Raising a lower bound one operator at a time: one O–F σ bond and four lone pairs of oxygen difluoride with its O–F3 bond stretched to 1.55 Å

Oxygen difluoride (F₂O, SMILES FOF, with its heavy atoms numbered from the left), with its O–F3 bond stretched from 1.37 to 1.55 Å. It lies in the xy plane. We keep 10 electrons in 6 atom-centred combinations of RHF/cc-pVDZ orbitals, and freeze the other 16. They are 1 = s(O), 2 = pz(O), 3 = p(F3), 4 = pz(F3), 5 = p(O→F3), 6 = p(F3→O).

Let a_p and b_p remove an up and a down electron from orbital p, and E_pq = a_p†a_q + b_p†b_q. Then H = Σ h_pq E_pq + ½ Σ (pq|rs) (E_pq E_rs − δ_qr E_ps) is defined by these rounded integrals, with h_pq = h_qp and (pq|rs) = (qp|rs) = (rs|pq). Any others are set to zero. That can drop small repulsion integrals, apart from their mean field, which we add to h. With that and the rounding, this H is only a model of the active space. Energies are in millihartree.
h11 = −5735, h22 = −5272, h33 = −5700, h44 = −5713, h55 = −5561, h66 = −6039, h13 = 15, h15 = −443, h16 = −40, h24 = −16, h35 = 9, h36 = 18, h56 = −223
(11|11) = 884, (11|22) = 791, (11|33) = 308, (11|44) = 307, (11|55) = 770, (11|66) = 347, (22|22) = 841, (22|33) = 318, (22|44) = 320, (22|55) = 764, (22|66) = 360, (33|33) = 912, (33|44) = 826, (33|55) = 368, (33|66) = 839, (44|44) = 923, (44|55) = 367, (44|66) = 843, (55|55) = 882, (55|66) = 431, (66|66) = 976
(12|12) = 148, (15|15) = 124, (16|16) = 3, (25|25) = 50, (34|34) = 46, (35|35) = 2, (36|36) = 54, (45|45) = 2, (46|46) = 54, (56|56) = 10
(11|15) = −36, (11|16) = 12, (11|24) = −8, (11|35) = −7, (11|36) = −4, (11|56) = −11, (22|13) = 2, (22|15) = 18, (22|16) = 10, (22|24) = −7, (22|56) = −4, (33|13) = 2, (33|15) = 52, (33|16) = −27, (33|24) = −5, (33|36) = −4, (33|56) = −5, (44|13) = 2, (44|15) = 52, (44|16) = −27, (44|24) = −6, (44|36) = −3, (44|56) = −5, (55|15) = 66, (55|16) = 11, (55|24) = −2, (55|56) = 7, (66|15) = 67, (66|16) = −29, (66|24) = −2, (66|36) = −3, (66|56) = 3
(12|14) = −3, (12|23) = 2, (12|25) = 27, (12|26) = 3, (12|45) = 5, (12|46) = 7, (13|15) = −4, (13|36) = −2, (14|46) = −3, (15|16) = −9, (15|24) = 4, (15|36) = −2, (15|56) = 16, (16|56) = 2, (24|56) = 2, (25|45) = 3, (25|46) = 6, (26|46) = 2

E₀ is the lowest energy of this finite-basis H for 10 electrons with total spin 0. ⟨H⟩ is linear in the moments γ_pq = ⟨E_pq⟩ and Γ(pq|rs) = ⟨E_pq E_rs⟩ − δ_qr γ_ps, the spin-free one- and two-electron reduced density matrices (RDMs). As H is real, we can take the state to be real, with γ_pq = γ_qp and Γ(pq|rs) = Γ(rs|pq) = Γ(qp|sr). Minimizing ⟨H⟩ over all values of the moments that meet a chosen set of necessary conditions is a semidefinite program, and gives a lower bound (the variational 2-RDM method, or bootstrap).

Our operators are the excitations E_pq, the triplet excitations M_pq = √6 b_p†a_q, the singlet pairs S_pq = b_q a_p + b_p a_q, the triplet pairs T_pq = √6 a_q a_p, the hole pairs S† and T†, and c_p = √2 a_p and c†. The square roots only clear fractions. Averaging a state over all directions of its spin leaves γ and Γ unchanged, so we always do so, for trial states too. Then γ and Γ determine the averages of our operators' products. Normal ordering gives
⟨E_pq†E_rs⟩ = δ_pr γ_qs + Γ(qp|rs)
⟨M_pq†M_rs⟩ = 3δ_pr γ_qs − Γ(qp|rs) − 2Γ(qs|rp)

The N-representability conditions that we impose are:
- Sum rules, two for the number of electrons and one for the total spin: Σ γ_pp = 10, Σ_r Γ(pq|rr) = 9γ_pq and Σ_r Γ(pr|rq) = −3γ_pq.
- Box bounds: 0 ≤ γ_pp ≤ 2, 0 ≤ Γ(pp|qq) ≤ 4, and any other γ is within ±1 and Γ within ±2.
- ⟨A†A⟩ ≥ 0 for each single operator A above.
- The square O†O has ⟨O†O⟩ ≥ 0 for every real combination O of the operators in a chosen basis, so that their moment matrix ⟨A†B⟩ is positive semidefinite. It has a block for each type of operator, and the constant 1 counts as type E. Complete blocks give the P (S, T), Q (S†, T†) and G (E, M) conditions. With only two holes, Q alone would already be exact.

This H is small enough to diagonalize, so we do that first. To make a trial state, we take the main kets of the exact lowest state, and optimize and round their amplitudes. This trial state, which we don't normalize, gives an upper bound. In its kets, pq creates the singlet pair a_p†b_q† + a_q†b_p†, and pp creates a_p†b_p†.
ψ = 50|11 22 33 44 56⟩ + 36|11 22 33 44 66⟩ + 26|11 22 33 44 55⟩ − 4|16 22 33 44 55⟩ − 3|22 33 44 55 66⟩ − 2|11 22 33 55 66⟩ − 2|11 33 44 55 66⟩ − 2|15 22 33 44 66⟩
Its energy is U ≈ −32660.458, and its correlation energy, counted from the determinant of its most occupied natural orbitals, is 64. The orbitals hold 1.99, 2.00, 2.00, 2.00, 0.92 and 1.09 electrons. By the gap we mean U minus the lower bound, and by a gain or loss a rise or fall of the lower bound. We also solve with complete blocks beforehand, and use that bound and E₀ to judge our progress and decide when to stop.

We start with the operators that act only within orbitals {1, 2}, {3, 4} or {5, 6}:
Complete blocks: c, c†
Block E: 1, E11, E12, E21, E22, E33, E34, E43, E44, E55, E56, E65, E66
Block M: M11, M12, M21, M22, M33, M34, M43, M44, M55, M56, M65, M66
Block S: S11, S12, S22, S33, S34, S44, S55, S56, S66
Block S†: S11†, S12†, S22†, S33†, S34†, S44†, S55†, S56†, S66†
Block T: T12, T34, T56
Block T†: T12†, T34†, T56†
The bound is then −34602.

At each step we look for single operators or small groups that would rule out the current minimizer, and shortlist them, mainly by cheap estimates that use ψ. We try each candidate by solving again, and keep the one that raises the bound most per operator. Those that we show or work through are picked afterwards: the winner, and a sample that favours large gains and violations. Choices are made before rounding, and ties or very near ties are broken arbitrarily. Gains, losses and computed bounds follow from the rounded gaps, so a very small gain or loss shows as zero. Moments, matrix entries, weights and other diagnostics are each rounded from unrounded values, so they can disagree in the last digits, or show as zero when small. Numbers are computed in floating point unless they are called proved. Proved bounds are rounded outwards, and the windows between them come from the printed numbers, as do percentages. By the minimizer we mean the optimal moments, taken near their analytic centre if they aren't unique.

The dual solution is a certificate: it writes ⟨H⟩ as the bound plus nonnegative terms, such as weighted squares. A term's slack is its value in ψ, so the slacks add up to the gap and show where the bound, or ψ, falls short. In a tight certificate, an operator's square can therefore have a large weight only if the operator nearly annihilates ψ. A certificate's split into squares isn't unique, so squares that we quote in different places can come from different splits.

Step 1. The gap is 1942. We try 30 candidates, and show 13.
(a) The minimizer has Γ(12|41) = 2 (0.00 in ψ; coefficient −6 in ⟨H⟩) and Γ(11|24) = 2 (0.00 in ψ; coefficient −16 in ⟨H⟩). For A = M11 and B = M42,
⟨A†A⟩ = 3γ11 − 3Γ(11|11) = 0
⟨A†B⟩ = −Γ(11|24) − 2Γ(12|41) = −6, ⟨B†B⟩ = 3γ22 − 2Γ(22|44) − Γ(24|42) = 0.00
So O = A + B has ⟨O†O⟩ = −12, against less than 0.1 in ψ.
Adding M42 would constrain Γ(25|64), Γ(25|54), Γ(11|24), Γ(24|55) and 7 more, whose box-bound terms have slack 24 + 16 + 12 + 12 + 56 = 120. It gains 87.
(b) The minimizer has Γ(15|65) = −2 (0.04 in ψ; coefficient 32 in ⟨H⟩) and Γ(16|55) = −2 (−0.02 in ψ; coefficient 22 in ⟨H⟩). For A = M51, B = M65 and C = M56,
⟨A†A⟩ = 3γ11 − 2Γ(11|55) − Γ(15|51) = 3.26
⟨A†B⟩ = −3Γ(15|65) = 6, ⟨B†B⟩ = 3γ55 − 2Γ(55|66) − Γ(56|65) = 0.59
⟨A†C⟩ = 3γ16 − Γ(15|56) − 2Γ(16|55) = 6, ⟨B†C⟩ = −3Γ(56|56) = −0.82, ⟨C†C⟩ = 3γ66 − 2Γ(55|66) − Γ(56|65) = 1.20
So O = A − 0.9B − 0.8C has ⟨O†O⟩ = −17, against 3.4 in ψ.
Adding M51 would constrain Γ(11|15), Γ(15|22), Γ(12|25), Γ(15|65) and 6 more, whose box-bound terms have slack 353 + 131 + 98 + 65 + 205 = 852. It gains 587.
(c) The minimizer has Γ(15|66) = −2 (0.02 in ψ; coefficient 134 in ⟨H⟩), Γ(15|22) = 2 (0.08 in ψ; coefficient 36 in ⟨H⟩), γ22 = 1.99, γ55 = 0.91, γ66 = 1.12, Γ(15|51) = −0.91, Γ(22|22) = 1.99, Γ(22|66) = 2.22 and Γ(66|66) = 0.42. For O = E15 + 0.8 E66 − 0.6 E22,
⟨O†O⟩ = [γ55 + Γ(15|51)] + 0.64[γ66 + Γ(66|66)] + 0.36[γ22 + Γ(22|22)] + 1.6Γ(15|66) − 1.2Γ(15|22) − 0.96Γ(22|66) = 0.00 + 0.99 + 1.43 − 3.20 − 2.40 − 2.13 = −5.31, against 0.23 in ψ.
Adding E15 would constrain Γ(11|15), Γ(15|22), Γ(15|65), Γ(15|56) and 2 more, whose box-bound terms have slack 353 + 131 + 65 + 63 + 110 = 722. It gains 734.
Gains from other candidates: E25 and E46 → 296; E46 → 56; E51 → 659; E61 → 420; M14, M26 and M41 → 119; M15 → 680; M16 → 345; S15† → 664; S24† → 44; T25† → 214.
We keep E15, which moves an electron from p(O→F3) to s(O). Since E15 puts an electron into the nearly full s(O), it nearly annihilates ψ, and its square averages to only 0.0094 there. The new certificate has E15 in the square of E15 − 0.4 E11 + 0.07 E56 + 0.79 + …, with weight 220, and its cross terms with E15 supply all of the coefficient 32 of Γ(15|65) in ⟨H⟩.

In tables, O combines the new operators, and perhaps some already in the basis, so that its square has a negative average at the minimizer.

Step 2. The gap is 1208. We try 29 candidates, and show 9.
Slack in each block or other part of the certificate, leaving out any that rounds to zero: box bounds 1199, single operators 1, E 2, M 1, S† 2, c† 3.
The off-diagonal moments that lower the minimizer's energy most, relative to ψ, are Γ(16|66) = 2 (0.03 in ψ; coefficient −58 in ⟨H⟩), Γ(12|52) = −2 (0.00 in ψ; coefficient 54 in ⟨H⟩), Γ(16|33) = 2 (0.00 in ψ; coefficient −54 in ⟨H⟩) and Γ(16|44) = 2 (0.00 in ψ; coefficient −54 in ⟨H⟩).
The minimizer has Γ(16|55) = −2 (−0.02 in ψ; coefficient 22 in ⟨H⟩) and Γ(16|65) = −2 (−0.10 in ψ; coefficient 4 in ⟨H⟩). For A = M51, B = M56 and C = M66,
⟨A†A⟩ = 3γ11 − 2Γ(11|55) − Γ(15|51) = 3.25
⟨A†B⟩ = 3γ16 − Γ(15|56) − 2Γ(16|55) = 3.98, ⟨B†B⟩ = 3γ66 − 2Γ(55|66) − Γ(56|65) = 1.17
⟨A†C⟩ = −Γ(15|66) − 2Γ(16|65) = 3.95, ⟨B†C⟩ = −3Γ(56|66) = −1.56, ⟨C†C⟩ = 3γ66 − 3Γ(66|66) = 2.09
So O = A − B − 0.9C has ⟨O†O⟩ = −12, against 2.9 in ψ.
Adding M51 would constrain Γ(12|25), Γ(16|55) and Γ(16|65), whose box-bound terms have slack 106 + 53 + 8 = 167. It gains 185.
Other candidates:
add | O | ⟨O†O⟩ | in ψ | gain
E16 | E16 + 0.7 E22 − 0.7 E44 | −5.6 | 0.02 | 466
E25, E46 | E12 + E25 + E46 | −12 | <0.1 | 292
E61 | E61 + 0.8 E22 − 0.8 E44 | −5.5 | 0.92 | 441
M13 | M11 + M13 | −12 | <0.1 | 23
M24 | M24 + 0.7 M11 + 0.7 M22 | −17 | <0.1 | 87
M42 | M42 + 0.7 M11 + 0.7 M22 | −17 | <0.1 | 88
S16 | S16 − S66 | −6.1 | 1.7 | 165
S16† | S16† + S22† | −8.0 | <0.01 | 203
We keep E16, which moves an electron from p(F3→O) to s(O). Since E16 puts an electron into the nearly full s(O), it nearly annihilates ψ, and its square averages to only 0.013 there. The new certificate has E16 in the square of E16 + 0.41 E11 + 0.02 E65 − 2.04 + …, with weight 101, and its cross terms with E16 supply all of the coefficient 4 of Γ(16|56) in ⟨H⟩.

Step 3. The gap is 742. We try 30 candidates, and show 10.
Slack by part: box bounds 722, E 8, M 1, S† 3, c† 8.
Terms with most slack, taking at most one from each block: 54(2 + Γ(12|52)) has 108; 54(2 + Γ(12|25)) has 106; 14(2 − Γ(11|35)) has 28.
Off the diagonal, the energy is lowered most by Γ(12|52) = −2 (0.00 in ψ; coefficient 54 in ⟨H⟩), Γ(12|25) = −2 (−0.04 in ψ; coefficient 54 in ⟨H⟩), Γ(11|24) = 2 (0.00 in ψ; coefficient −16 in ⟨H⟩) and Γ(11|35) = 2 (0.00 in ψ; coefficient −14 in ⟨H⟩).
The minimizer has Γ(22|24) = 2 (0.00 in ψ; coefficient −14 in ⟨H⟩) and Γ(12|41) = 2 (0.00 in ψ; coefficient −6 in ⟨H⟩). For A = M42, B = M11 and C = M22,
⟨A†A⟩ = 3γ22 − 2Γ(22|44) − Γ(24|42) = 0.00
⟨A†B⟩ = −Γ(11|24) − 2Γ(12|41) = −6, ⟨B†B⟩ = 3γ11 − 3Γ(11|11) = 0.05
⟨A†C⟩ = −3Γ(22|24) = −6, ⟨B†C⟩ = −Γ(11|22) − 2Γ(12|21) = 0, ⟨C†C⟩ = 3γ22 − 3Γ(22|22) = 0.01
So O = A + 0.7B + 0.7C has ⟨O†O⟩ = −17, against less than 0.1 in ψ.
Adding M42 would constrain Γ(25|64), Γ(25|54), Γ(11|24), Γ(24|55) and 7 more, whose box-bound terms have slack 24 + 16 + 12 + 12 + 56 = 120. It gains 88.
Other candidates:
add | O | ⟨O†O⟩ | in ψ | gain
E25 | E21 + E25 | −4.1 | <0.01 | 216
E25, E46 | E21 + E25 + E46 | −12 | <0.1 | 296
E42 | E42 − 0.7 E22 + 0.7 E33 | −5.6 | <0.01 | 80
E52 | E21 + 0.8 E52 | −2.5 | 0.69 | 202
M14 | M14 + M21 | −12 | <0.1 | 34
M24 | M24 + 0.7 M22 + 0.7 M44 | −17 | <0.1 | 87
M25 | M12 − M25 | −12 | <0.1 | 197
S15† | S15† + S22† | −8.0 | 0 | 119
T25† | T12† + T25† | −4.1 | 0 | 109
We keep E25, which moves an electron from p(O→F3) to pz(O).

Step 4. The gap is 526. We try 30 candidates, and show 7.
Terms with most slack: 14(2 − Γ(11|35)) has 28; 14(2 + Γ(12|46)) has 28; 14(2 + Γ(12|64)) has 28.
(a) The minimizer has Γ(22|24) = 2 (0.00 in ψ; coefficient −14 in ⟨H⟩) and Γ(12|41) = 2 (0.00 in ψ; coefficient −6 in ⟨H⟩). For A = M42, B = M11 and C = M22,
⟨A†A⟩ = 3γ22 − 2Γ(22|44) − Γ(24|42) = 0.01
⟨A†B⟩ = −Γ(11|24) − 2Γ(12|41) = −6, ⟨B†B⟩ = 3γ11 − 3Γ(11|11) = 0.05
⟨A†C⟩ = −3Γ(22|24) = −6, ⟨B†C⟩ = −Γ(11|22) − 2Γ(12|21) = 0, ⟨C†C⟩ = 3γ22 − 3Γ(22|22) = 0.04
So O = A + 0.7B + 0.7C has ⟨O†O⟩ = −17, against less than 0.1 in ψ.
Adding M42 would constrain Γ(25|64), Γ(25|54), Γ(11|24), Γ(24|55) and 7 more, whose box-bound terms have slack 24 + 16 + 12 + 12 + 56 = 120. It gains 88.
(b) The minimizer has Γ(12|62) = −2 (0.00 in ψ; coefficient 6 in ⟨H⟩) and Γ(12|14) = 2 (0.00 in ψ; coefficient −6 in ⟨H⟩). For A = M12, B = M26, C = M14 and D = M41,
⟨A†A⟩ = 3γ22 − 2Γ(11|22) − Γ(12|21) = 0.11
⟨A†B⟩ = −3Γ(12|62) = 6, ⟨B†B⟩ = 3γ66 − 2Γ(22|66) − Γ(26|62) = 0.01
⟨A†C⟩ = 3γ24 − 2Γ(11|24) − Γ(12|41) = −5.98, ⟨B†C⟩ = −2Γ(12|64) − Γ(14|62) = 4, ⟨C†C⟩ = 3γ44 − 2Γ(11|44) − Γ(14|41) = 0.11
⟨A†D⟩ = −3Γ(12|14) = −6, ⟨B†D⟩ = −Γ(14|26) − 2Γ(16|24) = 0, ⟨C†D⟩ = −3Γ(14|14) = −0.01, ⟨D†D⟩ = 3γ11 − 2Γ(11|44) − Γ(14|41) = 0.01
So O = A − 0.8B + 0.7C + 0.5D has ⟨O†O⟩ = −28, against less than 0.1 in ψ.
Adding M14, M26 and M41 would constrain Γ(12|64), Γ(12|26), Γ(11|24), Γ(12|14) and 3 more, whose box-bound terms have slack 28 + 20 + 12 + 12 + 28 = 100. They gain 80, and separately they gain 34, 32 and 34.
Gains from other candidates: E42 → 80; E64 → 78; M35 → 30; S24 → 32; S24† → 45.
We keep M42, which moves an electron from pz(O) to pz(F3) and flips its spin. The new certificate has M42 in the square of M42 − 0.23 M65 + 0.11 M11 − 0.11 M55 + …, with weight 13, and its cross terms with M42 supply all of the coefficient 6 of Γ(25|54) in ⟨H⟩.

Step 5. The gap is 438. We try 30 candidates, and show 8.
Slack by part: box bounds 420, E 7, M 2, S† 3, c† 6.
Off the diagonal, the energy is lowered most by Γ(11|24) = 2 (0.00 in ψ; coefficient −16 in ⟨H⟩), Γ(11|35) = 2 (0.00 in ψ; coefficient −14 in ⟨H⟩), Γ(12|46) = −2 (0.00 in ψ; coefficient 14 in ⟨H⟩) and Γ(12|64) = −2 (0.00 in ψ; coefficient 14 in ⟨H⟩).
add | O | ⟨O†O⟩ | in ψ | gain
E26, E54, E64 | E12 + 0.8 E26 + 0.8 E64 + 0.5 E54 | −11 | 0.2 | 171
E54, E64 | E21 + 0.7 E54 + 0.7 E64 | −5.5 | 0.11 | 131
E64 | E64 + 0.8 E21 + 0.8 E25 | −5.5 | 0.91 | 78
M13 | M13 − M22 | −12 | <0.1 | 24
M31 | M22 − M31 | −12 | 0 | 24
M36 | M33 + M36 | −11 | 0 | 7
S13† | S13† + S22† | −8.0 | <0.01 | 16
T26†, T45† | T26† − T45† | −6.1 | 0 | 24
We keep E64, which moves an electron from pz(F3) to p(F3→O). The new certificate has E64 in the square of E12 + E21 + 0.86 E25 + 0.22 E64, with weight 31, and its cross terms with E64 supply all of the coefficient 14 of Γ(12|64) in ⟨H⟩.

Step 6. The gap is 360. We try 31 candidates, and show 8.
(a) The minimizer has Γ(24|65) = 2 (0.00 in ψ; coefficient 4 in ⟨H⟩) and Γ(24|66) = −2 (0.00 in ψ; coefficient −4 in ⟨H⟩). For A = E42, B = E65 and C = E66,
⟨A†A⟩ = γ22 + Γ(24|42) = 0.00
⟨A†B⟩ = Γ(24|65) = 2, ⟨B†B⟩ = γ55 + Γ(56|65) = 1.57
⟨A†C⟩ = Γ(24|66) = −2, ⟨B†C⟩ = γ56 + Γ(56|66) = 1.35, ⟨C†C⟩ = γ66 + Γ(66|66) = 1.53
So O = A − 0.7B + 0.7C has ⟨O†O⟩ = −5.4, against 0.15 in ψ.
Adding E42 would constrain Γ(15|24), Γ(11|24), Γ(24|56), Γ(24|33) and 2 more, whose box-bound terms have slack 16 + 12 + 8 + 6 + 6 = 48. It gains 48.
(b) The minimizer has Γ(12|54) = −2 (0.00 in ψ; coefficient 10 in ⟨H⟩) and Γ(25|45) = −2 (0.00 in ψ; coefficient 6 in ⟨H⟩). For A = E54, B = E21 and C = E25,
⟨A†A⟩ = γ44 + Γ(45|54) = 1.05
⟨A†B⟩ = Γ(12|54) = −2, ⟨B†B⟩ = γ11 + Γ(12|21) = 0.01
⟨A†C⟩ = Γ(25|45) = −2, ⟨B†C⟩ = γ15 + Γ(12|25) = 0.00, ⟨C†C⟩ = γ55 + Γ(25|52) = 0.01
So O = A + 0.8B + 0.8C has ⟨O†O⟩ = −5.3, against 1.1 in ψ.
Adding E54 would constrain Γ(12|45), Γ(12|54) and Γ(25|45), whose box-bound terms have slack 20 + 20 + 12 = 52. It gains 53.
(c) The minimizer has Γ(12|23) = −2 (0.00 in ψ; coefficient 4 in ⟨H⟩), Γ(13|22) = −2 (0.00 in ψ; coefficient 4 in ⟨H⟩), γ22 = 1.99, γ33 = 1.98, Γ(11|33) = 3.89, Γ(13|31) = −1.94 and Γ(22|22) = 1.98. For O = M13 − M22,
⟨O†O⟩ = [3γ33 − 2Γ(11|33) − Γ(13|31)] + [3γ22 − 3Γ(22|22)] + 2[2Γ(12|23) + Γ(13|22)] = 0.10 + 0.03 − 12.00 = −11.87, against less than 0.1 in ψ.
Adding M13 would constrain Γ(12|23), Γ(13|22), Γ(13|33), Γ(13|44) and Γ(15|63), whose box-bound terms have slack 8 + 8 + 8 + 8 + 8 = 40. It gains 24.
Gains from other candidates: M31 → 24; M51 → 32; S13, S15 and S35 → 44; S16† → 37; T26† and T45† → 24.
We keep E54, which moves an electron from pz(F3) to p(O→F3). The operator E54 + 1.1 E64 puts an electron into the bonding combination of p(O→F3) and p(F3→O), φ5 + 1.1φ6 (where φ_p is orbital p), which already holds 1.89 electrons. So its square averages to only 0.24 in ψ, against 1.1 for E54 alone. The new certificate has E54 in the square of E12 + E21 + 0.6 E25 + 0.4 E64 + 0.34 E54, with weight 15, and its cross terms with E54 supply all of the coefficient 10 of Γ(12|54) in ⟨H⟩.

Step 7. The gap is 307. We try 32 candidates, and show 8.
Slack by part: box bounds 288, E 7, M 2, S† 3, c† 7.
Terms with most slack: 14(2 − Γ(11|35)) has 28; 10(2 + Γ(12|26)) has 20.
(a) The minimizer has Γ(12|23) = −2 (0.00 in ψ; coefficient 4 in ⟨H⟩), Γ(13|22) = −2 (0.00 in ψ; coefficient 4 in ⟨H⟩), γ11 = 1.96, γ22 = 1.99, Γ(11|33) = 3.89, Γ(13|31) = −1.95 and Γ(22|22) = 1.97. For O = M22 − M31,
⟨O†O⟩ = [3γ22 − 3Γ(22|22)] + [3γ11 − 2Γ(11|33) − Γ(13|31)] + 2[2Γ(12|23) + Γ(13|22)] = 0.06 + 0.05 − 12.00 = −11.89, against 0 in ψ.
Adding M31 would constrain Γ(12|23), Γ(13|22), Γ(13|33), Γ(13|44) and Γ(15|63), whose box-bound terms have slack 8 + 8 + 8 + 8 + 8 = 40. It gains 24.
(b) The minimizer has Γ(24|65) = 2 (0.00 in ψ; coefficient 4 in ⟨H⟩) and Γ(24|66) = −2 (0.00 in ψ; coefficient −4 in ⟨H⟩). For A = E42, B = E65 and C = E66,
⟨A†A⟩ = γ22 + Γ(24|42) = 0.00
⟨A†B⟩ = Γ(24|65) = 2, ⟨B†B⟩ = γ55 + Γ(56|65) = 1.57
⟨A†C⟩ = Γ(24|66) = −2, ⟨B†C⟩ = γ56 + Γ(56|66) = 1.35, ⟨C†C⟩ = γ66 + Γ(66|66) = 1.53
So O = A − 0.7B + 0.7C has ⟨O†O⟩ = −5.4, against 0.15 in ψ.
Adding E42 would constrain Γ(15|24), Γ(11|24), Γ(24|56), Γ(24|33) and 2 more, whose box-bound terms have slack 16 + 12 + 8 + 6 + 6 = 48. It gains 48.
(c) The minimizer has Γ(13|51) = 2 (0.00 in ψ; coefficient −8 in ⟨H⟩), Γ(11|35) = 2 (0.00 in ψ; coefficient −14 in ⟨H⟩), γ55 = 0.95, Γ(11|11) = 1.95, Γ(33|55) = 1.88 and Γ(35|53) = −0.92. For O = M11 + M35,
⟨O†O⟩ = [3γ11 − 3Γ(11|11)] + [3γ55 − 2Γ(33|55) − Γ(35|53)] − 2[Γ(11|35) + 2Γ(13|51)] = 0.03 + 0.01 − 12.00 = −11.96, against less than 0.1 in ψ.
Adding M35 would constrain Γ(11|35), Γ(13|51) and Γ(36|55), whose box-bound terms have slack 28 + 16 + 12 = 56. It gains 30.
Gains from other candidates: E24 → 48; E26 → 40; M26, M41 and M64 → 79; S16† → 37; T26† and T45† → 24.
We keep E42, which moves an electron from pz(O) to pz(F3).

Step 8. The gap is 258.8. We try 30 candidates, and show 13.
(a) The minimizer has Γ(13|51) = 2 (0.00 in ψ; coefficient −8 in ⟨H⟩), Γ(11|35) = 2 (0.00 in ψ; coefficient −14 in ⟨H⟩), γ11 = 1.96, γ55 = 0.95, Γ(11|11) = 1.95, Γ(33|55) = 1.88 and Γ(35|53) = −0.92. For O = M11 + M35,
⟨O†O⟩ = [3γ11 − 3Γ(11|11)] + [3γ55 − 2Γ(33|55) − Γ(35|53)] − 2[Γ(11|35) + 2Γ(13|51)] = 0.03 + 0.01 − 12.00 = −11.96, against less than 0.1 in ψ.
Adding M35 would constrain Γ(11|35), Γ(13|51) and Γ(36|55), whose box-bound terms have slack 28 + 16 + 12 = 56. It gains 29.7.
(b) The minimizer has Γ(22|36) = −2 (0.00 in ψ; coefficient 0 in ⟨H⟩) and Γ(33|36) = 2 (0.00 in ψ; coefficient −8 in ⟨H⟩). For A = E36, B = E22 and C = E33,
⟨A†A⟩ = γ66 + Γ(36|63) = 0.02
⟨A†B⟩ = Γ(22|36) = −2, ⟨B†B⟩ = γ22 + Γ(22|22) = 3.96
⟨A†C⟩ = γ36 + Γ(33|36) = 2.12, ⟨B†C⟩ = Γ(22|33) = 3.94, ⟨C†C⟩ = γ33 + Γ(33|33) = 3.95
So O = A + 0.7B − 0.7C has ⟨O†O⟩ = −5.7, against less than 0.01 in ψ.
Adding E36 would constrain Γ(22|36), Γ(36|55), Γ(15|63), Γ(11|36) and Γ(33|36), whose box-bound terms have slack 12 + 12 + 8 + 4 + 4 = 40. It gains 41.1.
(c) The minimizer has Γ(13|15) = 2 (0.00 in ψ; coefficient −8 in ⟨H⟩) and Γ(11|35) = 2 (0.00 in ψ; coefficient −14 in ⟨H⟩). For A = M15, B = M13 and C = M31,
⟨A†A⟩ = 3γ55 − 2Γ(11|55) − Γ(15|51) = 0.11
⟨A†B⟩ = 3γ35 − 2Γ(11|35) − Γ(13|51) = −6.36, ⟨B†B⟩ = 3γ33 − 2Γ(11|33) − Γ(13|31) = 0.11
⟨A†C⟩ = −3Γ(13|15) = −6, ⟨B†C⟩ = −3Γ(13|13) = −0.02, ⟨C†C⟩ = 3γ11 − 2Γ(11|33) − Γ(13|31) = 0.05
So O = A + 0.7B + 0.7C has ⟨O†O⟩ = −17, against less than 0.1 in ψ.
Adding M13, M15 and M31 would constrain Γ(11|35), Γ(13|15), Γ(13|51), Γ(12|23) and 4 more, whose box-bound terms have slack 28 + 16 + 16 + 8 + 32 = 100. They gain 87.4, and separately they gain 23.3, 3.7 and 23.6.
Gains from other candidates: E13 → 38.4; E26 → 40.1; M13 → 23.3; M23 → 19.8; M26 → 31.7; M31 → 23.6; S16† → 36.5; S24† → 20.1; S26† → 20.0; T26† → 19.9.
We keep E36, which moves an electron from p(F3→O) to p(F3). The new certificate has E36 in the square of E36 + 0.09 E22 − 0.04 E15 − 0.43 + …, with weight 45, and its cross terms with E36 supply all of the coefficient −4 of Γ(15|63) in ⟨H⟩.

Step 9. The gap is 217.7. We try 31 candidates, and show 11.
Slack by part: box bounds 200, E 8, M 2, S† 3, c† 5.
(a) The minimizer has Γ(13|33) = −2 (0.00 in ψ; coefficient 4 in ⟨H⟩), γ33 = 1.99, Γ(11|33) = 3.90, Γ(13|31) = −1.95 and Γ(33|33) = 1.98. For O = M13 − M33,
⟨O†O⟩ = [3γ33 − 2Γ(11|33) − Γ(13|31)] + [3γ33 − 3Γ(33|33)] + 6Γ(13|33) = 0.12 + 0.03 − 12.00 = −11.85, against less than 0.1 in ψ.
Adding M13 would constrain Γ(12|23), Γ(13|22), Γ(13|33) and Γ(13|44), whose box-bound terms have slack 8 + 8 + 8 + 8 = 32. It gains 23.0.
(b) The minimizer has Γ(13|44) = −2 (0.00 in ψ; coefficient 4 in ⟨H⟩) and Γ(11|13) = 1.98 (0.00 in ψ; coefficient 0 in ⟨H⟩). For A = E13, B = E11 and C = E44,
⟨A†A⟩ = γ33 + Γ(13|31) = 0.04
⟨A†B⟩ = γ13 + Γ(11|13) = 1.98, ⟨B†B⟩ = γ11 + Γ(11|11) = 3.91
⟨A†C⟩ = Γ(13|44) = −2, ⟨B†C⟩ = Γ(11|44) = 3.91, ⟨C†C⟩ = γ44 + Γ(44|44) = 3.98
So O = A − 0.7B + 0.7C has ⟨O†O⟩ = −5.5, against 0.01 in ψ.
Adding E13 would constrain Γ(13|51), Γ(13|22), Γ(13|33), Γ(13|44) and Γ(13|63), whose box-bound terms have slack 16 + 8 + 8 + 8 + 8 = 48. It gains 46.6.
Gains from other candidates: E26 → 40.1; E31 → 40.4; E63 → 8.3; M13, M31 and M51 → 93.9; M23, M26 and M32 → 51.6; M26 → 31.7; M31 → 23.3; S16† → 36.7; T26† → 19.9.
We keep E13, which moves an electron from p(F3) to s(O).

Step 10. The gap is 171.1. We try 31 candidates, and show 14.
(a) The minimizer has Γ(12|32) = −2 (0.00 in ψ; coefficient 4 in ⟨H⟩), γ22 = 1.98, γ33 = 1.98, Γ(11|22) = 3.89, Γ(12|21) = −1.95, Γ(22|33) = 3.94 and Γ(23|32) = −1.97. For O = M12 − M23,
⟨O†O⟩ = [3γ22 − 2Γ(11|22) − Γ(12|21)] + [3γ33 − 2Γ(22|33) − Γ(23|32)] + 6Γ(12|32) = 0.11 + 0.03 − 12.00 = −11.86, against less than 0.1 in ψ.
Adding M23 would constrain Γ(12|23) and Γ(12|32), whose box-bound terms have slack 8 + 8 = 16. It gains 15.8.
(b) The minimizer has γ11 = 1.96. For O = M21 − M32,
⟨O†O⟩ = [3γ11 − 2Γ(11|22) − Γ(12|21)] + [3γ22 − 2Γ(22|33) − Γ(23|32)] + 6Γ(12|32) = 0.05 + 0.03 − 12.00 = −11.92, against less than 0.1 in ψ.
Adding M32 would constrain Γ(12|23) and Γ(12|32), whose box-bound terms have slack 8 + 8 = 16. It gains 15.8.
Gains from other candidates: E23 → 15.9; E24 → 16.1; E26 → 40.1; E51 → 41.0; M13 → 8.1; M14 → 11.8; M26 → 31.7; M41 → 11.9; S16† → 28.6; S26† → 20.0; S35† → 16.4; T26† → 19.9.
We keep E51, which moves an electron from s(O) to p(O→F3).

Step 11. The gap is 130.1. We try 31 candidates.
Slack by part: box bounds 112, E 10, M 1, S† 2, c† 5.
Off the diagonal, the energy is lowered most by Γ(11|35) = 2 (0.00 in ψ; coefficient −14 in ⟨H⟩), Γ(14|46) = 2 (0.00 in ψ; coefficient −6 in ⟨H⟩) and Γ(14|64) = 2 (0.00 in ψ; coefficient −6 in ⟨H⟩).
As a check, we then solve for each operator not yet in block E, with these gains: E14 → 15.6; E23 → 15.9; E24 → 0.3; E26 → 40.1; E31 → 2.1; E32 → 15.9; E35 → 29.7; E41 → 23.5; E45 → 0.2; E46 → 0.1; E52 → 0.1; E53 → 26.5; E61 → 8.8; E62 → 31.3; E63 → 1.5.
And for each not yet in block M: M13 → 8.0; M14 → 11.9; M15 → 2.7; M16 → 32.0; M23 → 15.9; M24 → 0.1; M25 → 0.0; M26 → 31.8; M31 → 8.0; M32 → 15.8; M35 → 29.1; M36 → 0.4; M41 → 12.0; M45 → 0.0; M46 → 0.0; M51 → 2.1; M52 → 0.0; M53 → 21.9; M54 → 0.0; M61 → 26.0; M62 → 22.6; M63 → 0.2; M64 → 0.0.
The best of these is also the best of our candidates. We keep E26, which moves an electron from p(F3→O) to pz(O).

Step 12. The gap is 90.0. We try 30 candidates, and show 7.
Terms with most slack: 14(2 − Γ(11|35)) has 28; 6.0(2 − Γ(14|64)) has 12; 6.0(2 − Γ(12|14)) has 12.
(a) The minimizer has Γ(11|35) = 2 (0.00 in ψ; coefficient −14 in ⟨H⟩), Γ(35|44) = −0.87 (0.00 in ψ; coefficient 0 in ⟨H⟩), γ11 = 1.97, γ44 = 1.99, γ55 = 0.95, Γ(11|11) = 1.94, Γ(11|44) = 3.92, Γ(35|53) = −0.92 and Γ(44|44) = 1.99. For O = E35 − 0.8 E11 + 0.6 E44,
⟨O†O⟩ = [γ55 + Γ(35|53)] + 0.64[γ11 + Γ(11|11)] + 0.36[γ44 + Γ(44|44)] − 1.6Γ(11|35) + 1.2Γ(35|44) − 0.96Γ(11|44) = 0.03 + 2.50 + 1.43 − 3.20 − 1.04 − 3.76 = −4.04, against 0.16 in ψ.
Adding E35 would constrain Γ(11|35), whose box-bound term has slack 28. It gains 29.8.
(b) The minimizer has Γ(12|32) = −2 (0.00 in ψ; coefficient 4 in ⟨H⟩), γ22 = 1.99, Γ(11|22) = 3.91, Γ(12|21) = −1.95, Γ(22|33) = 3.94 and Γ(23|32) = −1.97. For O = M21 − M32,
⟨O†O⟩ = [3γ11 − 2Γ(11|22) − Γ(12|21)] + [3γ22 − 2Γ(22|33) − Γ(23|32)] + 6Γ(12|32) = 0.04 + 0.06 − 12.00 = −11.90, against less than 0.1 in ψ.
Adding M32 would constrain Γ(12|23) and Γ(12|32), whose box-bound terms have slack 8 + 8 = 16. It gains 15.9.
Gains from other candidates: E63 → 4.6; M13, M31 and M51 → 36.7; M23 → 16.0; T13† and T15† → 37.1; T23† → 8.0.
We keep E35, which moves an electron from p(O→F3) to p(F3).

Step 13. The gap is 60.2. We try 27 candidates, and show 7.
Slack by part: box bounds 44, E 9, M 1, S† 2, c† 4.
Off the diagonal, the energy is lowered most by Γ(14|64) = 2 (0.00 in ψ; coefficient −6 in ⟨H⟩), Γ(12|14) = 2 (0.00 in ψ; coefficient −6 in ⟨H⟩) and Γ(14|46) = 1.64 (0.00 in ψ; coefficient −6 in ⟨H⟩).
add | O | ⟨O†O⟩ | in ψ | gain
E32 | E21 + E32 | −4.0 | <0.01 | 15.7
E41 | E12 − E41 | −4.0 | 0.01 | 31.4
M32 | M21 − M32 | −12 | <0.1 | 15.9
M41 | M12 + M41 | −12 | <0.1 | 19.8
S24† | S11† − S24† | −8.0 | 0.01 | 12.3
T14† | T14† + T34† | −4.0 | 0 | 7.9
T23† | T12† + T23† | −3.9 | 0 | 7.8
We keep E41, which moves an electron from s(O) to pz(F3).

Step 14. The gap is 28.81. We try 26 candidates, and show 9.
Terms with most slack: 4.0(2 + Γ(12|32)) has 8; 2.0(2 + Γ(13|36)) has 4.0; the square of c1† + 0.42 c6† + 0.35 c5† + 0.05 c3† with weight 277 has 3.8.
Off the diagonal, the energy is lowered most by Γ(14|46) = 1.62 (0.00 in ψ; coefficient −6 in ⟨H⟩), Γ(16|66) = 0.18 (0.03 in ψ; coefficient −58 in ⟨H⟩) and Γ(12|32) = −2 (0.00 in ψ; coefficient 4 in ⟨H⟩).
add | O | ⟨O†O⟩ | in ψ | gain
E23 | E12 + E23 | −3.9 | 0.01 | 8.25
E32 | E21 + E32 | −4.0 | <0.01 | 7.99
E63 | E13 + 0.8 E63 | −2.6 | 0.59 | 4.26
M16 | M16 − M33 | −7.6 | 0.01 | 12.87
M23 | M12 − M23 | −12 | <0.1 | 7.94
M32 | M21 − M32 | −12 | <0.1 | 8.05
S13† | S13† + S22† | −8.0 | <0.01 | 8.47
S16† | S44† − 0.9 S16† | −0.33 | 0.018 | 5.42
T13†, T36† | T13† + T36† | −3.9 | 0 | 3.86
We keep M16, which moves an electron from p(F3→O) to s(O) and flips its spin.

Step 15. The gap is 15.94. We try 29 candidates, and show 6.
Off the diagonal, the energy is lowered most by Γ(12|32) = −2 (0.00 in ψ; coefficient 4 in ⟨H⟩), γ15 = 0.043 (0.038 in ψ; coefficient −886 in ⟨H⟩) and Γ(15|15) = −0.058 (−0.031 in ψ; coefficient 124 in ⟨H⟩).
add | O | ⟨O†O⟩ | in ψ | gain
E23 | E12 + E23 | −4.0 | 0.01 | 8.14
E32 | E21 + E32 | −4.0 | <0.01 | 8.00
E46 | E34 − 0.9 E46 | −0.22 | 0.001 | 0.46
M23 | M12 − M23 | −12 | <0.1 | 7.94
M32 | M21 − M32 | −12 | <0.1 | 8.04
S13† | S13† + S22† | −8.0 | <0.01 | 8.27
We keep S13†, which puts a singlet pair into s(O) and p(F3). The new certificate has S13† in the square of S13† + 0.25 S33† + 0.025 S22† + …, with weight 41, and its cross terms with S13† supply all of the coefficient 4 of Γ(12|32) in ⟨H⟩.

If a square averages to −v at the minimizer, forcing it up to zero should raise the bound by about kv²/2, where k is its stiffness. A new operator often gains more than that, since it allows other squares too. One extra solve gives the stiffness of every square: 1/k = gᵀ(∇²Φ)⁻¹g, where g is the gradient of that average with respect to the independent moments, and Φ = −μ Σ log det is the interior-point solver's barrier, summed over the blocks and scalar inequalities, at the central path's point with μ = gap/200. These estimates can be a poor guide, so we leave them out at steps where box bounds account for much of the gap, and out of a step's table, or its set of worked examples, if that has an estimate far above the gap.

Step 16. The gap is 7.67. We try 30 candidates, and show 8.
Off the diagonal, the energy is lowered most by γ15 = 0.043 (0.038 in ψ; coefficient −886 in ⟨H⟩), Γ(15|15) = −0.057 (−0.031 in ψ; coefficient 124 in ⟨H⟩) and Γ(16|44) = 0.06 (0.00 in ψ; coefficient −54 in ⟨H⟩).
add | lowest eigenvector of the enlarged matrix | eigenvalue −v | eigenvector's square in ψ | k | kv²/2 | gain
M15 | 0.7 M15 + 0.4 M56 − 0.3 M44 − 0.3 M16 + … | −0.090 | 0.0048 | 120 | 0.49 | 0.98
M45 | 0.7 M45 − 0.6 M34 − 0.3 M21 − 0.05 M43 + … | −0.41 | 0.002 | 1.0 | 0.08 | 0.18
S15† | 0.7 S15† + 0.7 S44† − 0.09 S11† + 0.09 S22† + … | −0.23 | <0.001 | 13 | 0.34 | 2.81
S16† | 0.7 S16† − 0.7 S44† − 0.1 S55† − 0.09 S22† + … | −0.26 | <0.001 | 35 | 1.2 | 2.71
S35† | 0.7 S35† + 0.5 S44† − 0.5 S11† − 0.2 S66† + … | −0.35 | 0.003 | 2.6 | 0.16 | 0.78
T14† | 0.7 T14† + 0.7 T34† + … | −0.018 | 0 | 310 | 0.05 | 0.06
T15† | 0.7 T15† − 0.7 T56† | −0.023 | 0 | 2200 | 0.58 | 0.92
T25†, T45†, T46† | 0.7 T25† + 0.6 T46† + 0.4 T45† − 0.07 T34† + … | −0.28 | 0 | 1.0 | 0.04 | 1.04
We keep S15†, which puts a singlet pair into s(O) and p(O→F3). To see why S15† and S56† go together, note that S15†|15 22 33 44 66⟩ = S56†|11 22 33 44 56⟩. These kets have amplitudes −2 and 50 in ψ, so they cancel in S15† + 0.04 S56†. Its square averages to 0 in ψ, against 0.0023 for S15† alone. The new certificate has S15† in the square of S15† − 0.65 S11† − 0.08 S55† + 0.06 S22† + 0.06 S56† + …, with weight 125, and its cross terms with S15† supply 31 of the coefficient 54 of Γ(12|52) in ⟨H⟩.

Steps 17 to 24, showing only what we keep:
step | gap | add | O | ⟨O†O⟩ | in ψ | gain
17 | 4.86 | S16† | S16† − S44† | −0.22 | 0.020 | 1.32
18 | 3.54 | S35† | S11† − S35† | −0.30 | 0.005 | 0.53
19 | 3.01 | M15 | M15 + 0.8 M65 − 0.5 M22 + 0.5 M55 | −0.020 | 0.0013 | 0.47
20 | 2.544 | E46 | E26 + E46 | −0.18 | 0.002 | 0.511
21 | 2.033 | M24 | M15 − M24 | −0.22 | 0.025 | 0.575
22 | 1.458 | E45 | E43 − E45 | −0.065 | 0.0023 | 0.289
23 | 1.169 | S36† | S36† − 0.9 S15† | −0.014 | 0.0018 | 0.147
24 | 1.022 | T24† | T24† + T56† | −0.16 | 0 | 0.114

With 24 operators added, the bound is −32661.366 and the gap is 0.908. We stop here, because little is left to gain in this way.

To judge what completing one block would gain, we can add up kv²/2 over the negative eigenvectors that it would have at the last minimizer:
block | lowest eigenvalue | Σ kv²/2 | gain
E | −0.0082 | <0.001 | 0.287
M | −0.024 | <0.001 | 0.355
S | −0.0072 | <0.001 | 0.000
S† | −0.028 | <0.001 | 0.309
T | 0.024 | 0 | 0.000
T† | −0.024 | 0.006 | 0.193
Completing every block, which gives all of P, Q and G, would leave a gap of 0.513. Adding the T1 and T2 conditions as well, ⟨O†O + OO†⟩ ≥ 0 for every cubic O, would leave 0.513.

To see which of the first 18 choices still matter, we take each out of the final basis in turn:
operators | gain when added | loss if removed now
E15 | 734 | 0.751
E16 | 466 | 1.432
E25 | 216 | 13.06
M42 | 88 | 0.085
E64 | 78 | 8.67
E54 | 53 | 12.36
E42 | 48 | 0.440
E36 | 41.1 | 20.00
E13 | 46.6 | 0.091
E51 | 41.0 | 8.90
E26 | 40.1 | 8.88
E35 | 29.8 | 0.087
E41 | 31.4 | 20.03
M16 | 12.87 | 0.085
S13† | 8.27 | 8.14
S15† | 2.81 | 1.672
S16† | 1.32 | 0.388
S35† | 0.53 | 0.542

The sum-of-squares certificate for the conditions that we chose, rounded to rational numbers and verified in exact arithmetic, proves E₀ ≥ −32661.366. These are some of its main squares:
weight | operator | slack
347 | S15† + 0.29 S16† + 0.27 S56† − 0.25 S11† + … | 0.01
186 | E55 + 0.59 E22 + 0.5 E65 − 2.44 + … | 0.09
82 | M15 + 0.58 M16 + 0.53 M65 − 0.5 M11 + … | 0.03
76 | E36 + 0.69 E66 + 0.51 E44 − 3.04 + … | 0.16
30 | M16 + 0.74 M66 + 0.68 M22 + 0.55 M44 + … | 0.01
18 | M44 − 0.73 M56 − 0.62 M11 − 0.36 M65 + … | 0.01

With the trial state, we have proved −32661.366 ≤ E₀ ≤ −32660.457, a window of 0.909, or 1.4% of ψ's correlation energy. Our earlier diagonalization gave E₀ ≈ −32660.970, so the lower bound is off by 0.396 and the upper by 0.513.